5 fermions (4 up, 1 down) with Coulomb, linear and harmonic forces in 2D

In the 2D continuum (ħ = 1), 5 fermions (4 up, 1 down) have H = Σ pᵢ²/2 + Σ (−2/rᵢⱼ + rᵢⱼ + rᵢⱼ²/4), with 10 pairs. Bound the lowest energy E at zero total momentum.

Final and intermediate bounds are rounded outwards (lower ones down, upper ones up), with their coefficients rounded in the safe direction. Gaps come from the printed numbers.

1. Hall and Post's identity. At zero total momentum Σ pᵢ² = Σ (pᵢ − pⱼ)²/5, so H is 2/5 of a sum over pairs of h = −∇² − 5/r + 5r/2 + 5r²/8. Total spin at least 3/2 makes at least 3·5·3/8 + 15/8 = 15/2 of the 10 pairs triplets on average, and those are odd in r. Odd levels lie higher, so that least number is the worst case.

2. A Coulomb envelope. Positive powers of r are convex in 1/r, so they lie above their tangents, and −∇² − g/r ≥ −g²/(2ℓ + 1)² at angular momentum ℓ.
Touching at r = 0.1, h ≥ −∇² + 0.51875 − 5.02625/r ≥ 0.51875 − 5.02625²/1 ≥ −24.745 for even pairs.
Touching at r = 0.7, h ≥ −∇² + 4.41875 − 6.65375/r ≥ 4.41875 − 6.65375²/9 ≥ −0.501 for odd pairs.
So E ≥ (−24.745) + 3(−0.501) ≥ −26.25.

3. Local energies. If φu > 0 and Q = r(h − ε)(φu)/φ ≥ 0, then h ≥ ε at that angular momentum, by Barta's inequality. The polynomial u is the series solution of Q = 0, cut off and rounded down.
Even pairs are lowest at ℓ = 0.
ε = −25.4, φ = exp(−5.1r − 0.19r²): Q = −ru″ − (1 − 10.2r − 0.76r²)u′ + (0.1 + 0.15r − 1.376r² + 0.4806r³)u.
Then u = 1 + 0.1r gives Q ≥ 1.18r − 1.29r² + 0.343r³ + 0.0480r⁴ ≥ r(r − 1.5)²(0.487 + 0.0480r), term by term.
ε = −24.52, φ = exp(−5.1r − 0.19r²): Q = −ru″ − (1 − 10.2r − 0.76r²)u′ + (0.1 − 0.73r − 1.376r² + 0.4806r³)u.
Then u = 1 + 0.1r + 0.075r² gives Q ≥ 0.164r² + 0.402r³ − 0.0552r⁴ + 0.0360r⁵ ≥ 0, as 0.0552² ≤ 4·0.402·0.0360.
Odd pairs are lowest at ℓ = 1.
ε = 0.22, φ = r·exp(−2.1r − 0.31r²): Q = −ru″ − (3 − 4.2r − 1.24r²)u′ + (1.3 − 2.15r − 0.104r² + 0.2406r³)u.
Then u = 1 + 0.433r gives Q ≥ 0.001 + 0.2315r − 0.4981r² + 0.1955r³ + 0.1041r⁴ ≥ r(r − 0.79)²(0.359 + 0.1041r), term by term.
The first polynomials give E ≥ (−25.4) + 3·0.22 = −24.74, and the last E ≥ (−24.52) + 3·0.22 = −23.86.

4. A trial state. Fill the unit oscillator's orbitals, labelled by right and left circular quanta: (0,0) (1,0) (0,1) (1,1) for spin up; (0,0) for spin down. The pair distribution follows from the form factors ⟨a|e^(ik·r)|b⟩, quoted without e^(−x/2), where x = k²/2. Each mode contributes the Laguerre polynomial Lₙ(y) on the diagonal, and the squared modulus (m!/n!)y^(n−m)[Lₘ^(n−m)(y)]² between m < n quanta, with y = x/2. The squared form factors between different orbitals are x/2 for (0,0)(1,0), (0,0)(0,1); x²/4 for (0,0)(1,1), (1,0)(0,1); x/2 − x²/2 + x³/8 for (1,0)(1,1), (0,1)(1,1).
The diagonal form factors sum to 5 − 2x + x²/4, whose square is 25 − 20x + 13x²/2 − x³ + x⁴/16.
Exchange removes the sum of all squared moduli, 4 + x² + x⁴/16 (spin up) and 1 (spin down).
Halving the rest, Σ⟨e^(ik·rᵢⱼ)⟩ = (10 − 10x + 11x²/4 − x³/2)e^(−x). By Fourier transformation, xʲe^(−x) adds to ⟨rˢ⟩ the Gaussian's value times (−s/2)(1 − s/2)…(j − 1 − s/2).
In Σ⟨1/rᵢⱼ⟩ the powers of x count as 1, 1/2, 3/4, 15/8 times √(π/2), which gives (10 − 5 + 33/16 − 15/16)·√(π/2) ≥ 7.6765.
In Σ⟨rᵢⱼ⟩ the powers of x count as 1, −1/2, −1/4, −3/8 times √(π/2), which gives (10 + 5 − 11/16 + 3/16)·√(π/2) ≤ 18.174.
In Σ⟨rᵢⱼ²⟩ the powers of x count as 1, −1, 0, 0 times 2, which gives (10 + 10)·2 = 40.
No particle can lose a quantum, so the centre of mass is in its ground state, and the relative motion has the oscillator energy 4 + 4 = 8, half of it kinetic.

5. The upper bound. Stretching that state by t gives ⟨H⟩ ≤ 4/t² − 15.353/t + 18.174t + 10t². At t = 0.4, E ≤ −4.51.

Result: −23.86 ≤ E ≤ −4.51. Relative to the trial state's kinetic energy, 4/0.4² = 25.0, the gaps are 87.0% (Coulomb envelope), 80.9% (first polynomial) and 77.4% (last polynomial). The pair's numerical solution, which guided each ε, would give −23.65 (uncertified).

Second case. 5 fermions (4 up, 1 down) have H = Σ pᵢ²/2 + Σ (1/rᵢⱼ + 2rᵢⱼ + rᵢⱼ²/2), with 10 pairs.

1. Hall and Post's identity. At zero total momentum Σ pᵢ² = Σ (pᵢ − pⱼ)²/5, so H is 2/5 of a sum over pairs of h = −∇² + 5/(2r) + 5r + 5r²/4. Total spin at least 3/2 makes at least 3·5·3/8 + 15/8 = 15/2 of the 10 pairs triplets on average, and those are odd in r.

2. A Coulomb envelope.
Touching at r = 0.69, h ≥ −∇² + 8.685375 − 0.7017725/r ≥ 8.685375 − 0.7017725²/1 ≥ 8.1928 for even pairs.
Touching at r = 0.98, h ≥ −∇² + 13.4015 − 4.65498/r ≥ 13.4015 − 4.65498²/9 ≥ 10.9938 for odd pairs.
So E ≥ 8.1928 + 3·10.9938 ≥ 41.174.

3. Local energies.
Even pairs are lowest at ℓ = 0.
ε = 9.9, φ = exp(−r − 0.44r²): Q = −ru″ − (1 − 2r − 1.76r²)u′ + (3.5 − 9.14r + 3.24r² + 0.4756r³)u.
Then u = 1 + 3.5r gives Q ≥ 10.1r − 22.6r² + 11.8r³ + 1.66r⁴ ≥ r(r − 0.82)²(14.5 + 1.66r), term by term.
ε = 10.3, φ = exp(−1.5r − 0.44r²): Q = −ru″ − (1 − 3r − 1.76r²)u′ + (4 − 10.79r + 2.36r² + 0.4756r³)u.
Then u = 1 + 4r + 4.3r² gives Q ≥ 0.01r + 9.24r² − 21.4r³ + 12.0r⁴ + 2.04r⁵ ≥ r²(r − 0.749)²(15.05 + 2.04r), term by term.
ε = 10.58, φ = exp(−2.1r − 0.44r²): Q = −ru″ − (1 − 4.2r − 1.76r²)u′ + (4.6 − 13.23r + 1.304r² + 0.4756r³)u.
Then u = 1 + 4.6r + 6.812r² + 4.122r³ gives Q ≥ 0.002r + 11.227r³ − 21.700r⁴ + 8.6148r⁵ + 1.9604r⁶ ≥ r³(r − 0.9509)²(12.343 + 1.9604r), term by term.
Odd pairs are lowest at ℓ = 1.
ε = 12.3, φ = r·exp(−1.2r − 0.44r²): Q = −ru″ − (3 − 2.4r − 1.76r²)u′ + (6.1 − 10.22r + 2.888r² + 0.4756r³)u.
Then u = 1 + 2.03r gives Q ≥ 0.01 + 7.035r − 14.29r² + 6.338r³ + 0.9654r⁴ ≥ r(r − 0.930)²(8.133 + 0.9654r), term by term.
ε = 12.55, φ = r·exp(−1.8r − 0.44r²): Q = −ru″ − (3 − 3.6r − 1.76r²)u′ + (7.9 − 12.27r + 1.832r² + 0.4756r³)u.
Then u = 1 + 2.63r + 2.24r² gives Q ≥ 0.01 + 0.055r + 8.014r² − 14.31r³ + 5.354r⁴ + 1.065r⁵ ≥ r²(r − 1.03)²(7.547 + 1.065r), term by term.
ε = 12.66, φ = r·exp(−2.2r − 0.44r²): Q = −ru″ − (3 − 4.4r − 1.76r²)u′ + (9.1 − 13.98r + 1.128r² + 0.4756r³)u.
Then u = 1 + 3.03r + 3.36r² + 1.61r³ gives Q ≥ 0.01 + 0.045r + 0.0954r² + 4.650r³ − 8.776r⁴ + 3.414r⁵ + 0.7657r⁶ ≥ r³(r − 0.970)²(4.899 + 0.7657r), term by term.
The first polynomials give E ≥ 9.9 + 3·12.3 = 46.8, and the last E ≥ 10.58 + 3·12.66 = 48.56.

4. A trial state. Fill the unit oscillator's orbitals, labelled by right and left circular quanta: (0,0) (1,0) (0,1) (1,1) for spin up; (0,0) for spin down. The squared form factors between different orbitals are x/2 for (0,0)(1,0), (0,0)(0,1); x²/4 for (0,0)(1,1), (1,0)(0,1); x/2 − x²/2 + x³/8 for (1,0)(1,1), (0,1)(1,1).
The diagonal form factors sum to 5 − 2x + x²/4, whose square is 25 − 20x + 13x²/2 − x³ + x⁴/16.
Exchange removes the sum of all squared moduli, 4 + x² + x⁴/16 (spin up) and 1 (spin down).
Halving the rest, Σ⟨e^(ik·rᵢⱼ)⟩ = (10 − 10x + 11x²/4 − x³/2)e^(−x).
In Σ⟨1/rᵢⱼ⟩ the powers of x count as 1, 1/2, 3/4, 15/8 times √(π/2), which gives (10 − 5 + 33/16 − 15/16)·√(π/2) ≤ 7.6766.
In Σ⟨rᵢⱼ⟩ the powers of x count as 1, −1/2, −1/4, −3/8 times √(π/2), which gives (10 + 5 − 11/16 + 3/16)·√(π/2) ≤ 18.174.
In Σ⟨rᵢⱼ²⟩ the powers of x count as 1, −1, 0, 0 times 2, which gives (10 + 10)·2 = 40.
No particle can lose a quantum, so the centre of mass is in its ground state, and the relative motion has the oscillator energy 4 + 4 = 8, half of it kinetic.

5. The upper bound. Stretching that state by t gives ⟨H⟩ ≤ 4/t² + 7.6766/t + 36.348t + 20t². At t = 0.593, E ≤ 52.908.

Result: 48.56 ≤ E ≤ 52.908. Relative to the trial state's kinetic energy, 4/0.593² ≈ 11.4, the gaps are 103% (Coulomb envelope), 53.6% (first polynomial) and 38.1% (last polynomial). The pair's numerical solution would give 49.065 (uncertified).